Boundary terms in a cluster bound for the Hubbard model on the square-octagon lattice at n = 1

Spin-½ electrons move on an infinite two-dimensional lattice with sites A, B, C and D in each cell. Each cell's bonds, with the far end's cell offset in brackets, are of two types:
  α (in squares): A–B, A–D, B–C, C–D
  β (between squares): A–C(1,0), B–D(0,1)
Each site has three bonds.

  H = −Σ_bonds t T_ij + Σ_sites (U/2) q_i²,

with T_ij = Σ_σ (c†_iσ c_jσ + h.c.) and q_i = n_i − 1. Here t = 1 and U = 8. There is n = 1 electron per site, and e is the ground-state energy per site.

Take the cluster A00 B00 C00 D00 D01, with sites numbered 1 to 5 in that order. Sites are named by position, so B10 is site B of cell (1,0). Which equalities between the means of equivalent operators raise its lower bound on e most, once the weights of H's own terms are optimized?

Bounds are rounded outwards (lower ones down, upper ones up). Gaps and percentages come from the printed numbers.

Averaging a ground state over the lattice's symmetries keeps its energy and gives equivalent terms equal means. All sites are equivalent. So if a cluster operator h has the same total coefficient, for each type of term, as one cell of H, then 4e = ⟨h⟩, which is at least the lowest level λ of h over all sectors of particle number and Sᶻ. Particle–hole symmetry makes a chemical potential unnecessary. A cluster's means refer to the lowest state of h, or to a mixture if there are several. The cluster has the bonds α 12 14 23 34, β 25. Equal weights give
  h = −(T_12 + T_14 + T_23 + T_34) − 2 T_25 + 3.2(q_1² + q_2² + q_3² + q_4² + q_5²),
and e ≥ −0.7778. The largest sector has 100 states. Some of the means that should agree are (uncertified)
  q_1² 0.079, q_2² 0.214, q_4² 0.109, q_5² 0.189;
  T_12 0.362, T_14 0.766.
The optimized weights round to
  h = −3.56(T_12 + T_23)/2 − 0.44(T_14 + T_34)/2 − 2 T_25 + 2.32(q_1² + q_3²)/2 + 12.3 q_2² − 0.1 q_4² + 1.48 q_5².
With 0, 1, 2, … electrons the lowest levels are about 16.00, 2.83, −0.31, −1.41, −2.312, −2.315, −2.312, −1.41, −0.31, 2.83, 16.00. The proved minimum gives e ≥ −2.3148/4 = −0.5787.

Upper bounds come from trial states. Uncorrelated sites, filled at random so as to minimize just the on-site terms, have energy 0. A Hartree–Fock state in a doubled cell (local spins up to 0.46, hardly any net spin) gives e ≤ −0.3600. Separate strips holding 11/12 of the bonds, in matrix-product states of bond dimension 120, give e ≤ −0.3973. A gap is the distance from a lower bound to −0.3973, relative to the energy 0.3973 gained over the uncorrelated sites.

If operators F and G are equivalent in the lattice, a multiple of F − G may be added to h, and the best one forces ⟨F⟩ = ⟨G⟩. Below, operators are averaged over the permutations generated by (1 3). We write S_i for the spin at i, X_ij = Σ_σ (c†_iσ c_jσ + h.c.)(n_i,−σ − ½), Y_ij = Σ_σ (c†_iσ c_jσ + h.c.)(n_i,−σ − n_j,−σ)², S_ij = ½ c†_i σ c_j + h.c. (σ being the Pauli matrices) and R_kij = c†_k↑ c†_k↓ (c_i↓ c_j↑ + c_j↓ c_i↑) + h.c. For the five types of operator whose means disagree most, among simple ones on up to three orbitals, imposing just the most violated relation gives
  S_4·S_13 − S_2·S_13, with mean 0.269: e ≥ −0.5663;
  Y_14 − Y_12, with mean 0.097: e ≥ −0.5645;
  S_1·S_2 − S_1·S_4, with mean 0.084: e ≥ −0.5746;
  X_13 − X_24, with mean 0.072: e ≥ −0.5588;
  S_1·S_3 − S_2·S_4, with mean 0.057: e ≥ −0.5713.
Each step below makes such trials and keeps the best, reoptimizing all coefficients. An arrow is a translation, and ~ another symmetry.
step | F | G | their sites | ⟨F⟩, ⟨G⟩ before | both after | lower bound | its rise as a share of the starting gap
1 | X_13 | X_24 | A00 C00 ~ B00 D00 | 0.106, 0.034 | 0.053 | −0.5588 | 11%
2 | S_4·S_13 | S_2·S_13 | D00 A00 C00 ~ B00 A00 C00 | 0.049, −0.167 | −0.113 | −0.5506 | 4.5%
3 | q_1² S_2·S_3 | q_2² S_1·S_4 | A00 B00 C00 ~ B00 A00 D00 | −0.010, −0.034 | −0.022 | −0.5437 | 3.8%
4 | S_1·S_24 | S_4·S_13 | A00 B00 D00 ~ D00 A00 C00 | −0.045, −0.104 | −0.063 | −0.5385 | 2.9%
5 | X_24 | X_42 | B00 D00 ~ D00 B00 | 0.046, 0.026 | 0.041 | −0.5378 | 0.4%
6 | R_124 | R_213 | A00 B00 D00 ~ B00 A00 C00 | 0.076, 0.065 | 0.068 | −0.5359 | 1.0%
7 | q_2² S_1·S_3 | q_4² S_1·S_3 | B00 A00 C00 ~ D00 A00 C00 | 0.005, −0.018 | 0.002 | −0.5339 | 1.1%
8 | Y_14 | Y_12 | A00 D00 ~ A00 B00 | 0.531, 0.492 | 0.495 | −0.5309 | 1.7%
9 | q_4 T_13 | q_1 T_24 | D00 A00 C00 ~ A00 B00 D00 | −0.059, −0.078 | −0.074 | −0.5300 | 0.5%
10 | q_2 T_13 | q_1 T_24 | B00 A00 C00 ~ A00 B00 D00 | −0.064, −0.074 | −0.069 | −0.5292 | 0.4%
11 | q_4² S_1·S_3 | q_1² S_2·S_4 | D00 A00 C00 ~ A00 B00 D00 | 0.002, −0.002 | −0.0002 | −0.5285 | 0.4%
12 | S_2·S_4 | S_1·S_3 | B00 D00 ~ A00 C00 | 0.130, 0.103 | 0.119 | −0.5280 | 0.3%

At step 3 the largest mismatch, 0.106 between S_1·S_2 and S_1·S_4, would have gained 0.0038, against 0.0069 for the one kept.

Optimizing the weights of H's terms imposes 4 relations and gives −0.5787. Whole families, with P_ij = c†_i↑ c†_i↓ c_j↓ c_j↑ + h.c., add to that:
family | more relations | lower bound | share of that gap closed
+ q_k² S_i·S_j | 5 | −0.5461 | 18%
+ S_k·S_ij | 2 | −0.5569 | 12%
+ X_ij | 2 | −0.5574 | 12%
+ Y_ij | 1 | −0.5645 | 7.8%
+ R_kij | 2 | −0.5676 | 6.1%
+ S_i·S_j | 2 | −0.5680 | 5.9%
+ q_i² q_j² | 2 | −0.5680 | 5.9%
+ P_ij | 2 | −0.5681 | 5.8%
+ q_i q_j | 2 | −0.5698 | 4.9%
+ q_k T_ij | 2 | −0.5713 | 4.1%
+ q_k² T_ij | 3 | −0.5728 | 3.3%
+ the families on up to two orbitals together | 11 | −0.5435 | 19%
+ the families on up to three orbitals together | 25 | −0.5269 | 29%
The first eight families' largest mismatches at the optimized weights are q_1² S_2·S_3 0.001 against q_2² S_1·S_4 −0.038; S_4·S_13 0.072 against S_2·S_13 −0.197; X_13 0.106 against X_24 0.034; Y_14 0.611 against Y_12 0.514; R_124 0.094 against R_213 0.072; S_1·S_2 −0.259 against S_1·S_4 −0.343; q_1² q_4² 0.052 against q_1² q_2² 0.040; P_24 −0.002 against P_13 −0.025.
The last row took 0.3 s from a warm start, and the twelve chosen relations reach 98% of its gain over their starting point.

The gap 0.1296 of the best bound splits among the terms of H by the difference of their uncertified means:
term | coefficient per site | mean in the bound | in the best trial state | part of the gap
q_i² | 4 | 0.1238 | 0.0831 | −0.163
T_ij on α bonds | −1 | 0.5907 | 0.5371 | 0.054
T_ij on β bonds | −0.5 | 0.8629 | 0.3853 | 0.239

Result: −0.5269 ≤ e ≤ −0.3973, a gap of 33%. The lower bound comes from adding the families on up to three orbitals together, by a separate certificate that is not shown. The best mean-field energy found, −0.3600, is too high by 0.0373 to 0.1669.